A Delsarte–Yudin test of a set of 9 × 12 product states as a ground state of 1/(r² + 2) on ℂP⁸

N = 108 pure states of a system with 9 levels act as classical particles. Unit vectors x and y have the distance r = √(1 − |⟨x,y⟩|²). The energy E sums 1/(r² + 2) over all 5778 pairs, and E₀ is its minimum. The candidate is the products of one each of a qutrit's 9 equiangular (Hesse) states and a qutrit's 12 stabilizer states.

Bounds are rounded outwards (lower ones down, upper ones up). Unlike other decimals, differences from a bound (also as percentages) use its printed value.

Squared overlaps multiply. Within the factors they are 1 (×1), 1/4 (×8); 1 (×1), 1/3 (×9), 0 (×2).

With t = |⟨x,y⟩|², a pair has f(t) = 1/(3 − t). The zonal polynomials of ℂP⁸ are P₁ = (9t − 1)/8, P₂ = (55t² − 20t + 1)/36, P₃ = (286t³ − 198t² + 33t − 1)/120, … Decimals are calculated from unrounded values, and then rounded.
t | partners n | f | P₁ | P₂ | P₃
0 | 18 | 1/3 | −1/8 | 1/36 | −1/120
1/12 | 72 | 12/35 | −1/32 | −41/5184 | 467/103680
1/4 | 8 | 4/11 | 5/32 | −1/64 | −7/1280
1/3 | 9 | 3/8 | 1/4 | 1/81 | −19/1620
So E/N = ½ Σ n f = 113867/6160. The candidate's structure factors S_k = 1 + Σ n P_k are S₁ = 0, S₂ = 11/12, S₃ = 41/40, so it's a 1-design. Any configuration's S_k are sums of squares, and for h = Σ c_k P_k,
2E/N = 108c₀ − h(1) + Σ n (f − h) + Σ_(k≥1) c_k S_k.
A bound needs h ≤ f and c₁, c₂, … ≥ 0.

Interpolating f at its own 0, 1/12, 1/12, 1/4, 1/4, 1/3, 1/3 gives Newton coefficients 1/3, 4/35, 48/1225, 192/13475, 768/148225, 288/148225, 108/148225, and h = 0.3465864 + 0.1124744 P₁ + 0.0311449 P₂ + 0.007643255 P₃ + 0.001696311 P₄ + 0.0003321225 P₅ + (1404/30466975) P₆. It proves E₀/N ≥ 18.4657, and misses the candidate by (c₂S₂ + c₃S₃ + c₄S₄ + c₅S₅ + c₆S₆)/2 ≈ 0.0192.

In an ideal 2-design, the 107 partners would have Σt = 11, Σt² = 7/5. Radau quadrature puts them at 0 and the root of 55t − 7, with weights 20.57, 86.43. The divided differences of f at 0, 7/55, 7/55 are
order 0: 1/3, 55/158, 55/158
order 1: 55/474, 3025/24964
order 2: 3025/74892
Newton's products expand as
t = 1/9 + (8/9) P₁
t(t − 7/55) = 4/495 + (104/495) P₁ + (36/55) P₂
So h = 12977/37446 + (2090/18723) P₁ + (165/6241) P₂. The slack f − h = (3025/74892)t(t − 7/55)²/(3 − t) is nonnegative on [0, 1). Hence E₀/N ≥ (108c₀ − h(1))/2 = (108 × 12977/37446 − 6049/12482)/2, and
18.4715 ≤ E₀/N ≤ 18.4850.

These bounds differ by 0.0135, which is 23% of the 0.0575 saved over random positions. Of the slack, 0.6% comes from t = 1/12, 1.7% from t = 1/4, 7.2% from t = 1/3 and 90.5% from S₂. The candidate is not a ground state: numerical descent reaches a verified E/N ≤ 18.4718, which is below the candidate's E/N by 0.0131, or 97% of the gap. So 18.4715 ≤ E₀/N ≤ 18.4718.

Lower degrees give 18.466 (degree 1, contacts at 0.103).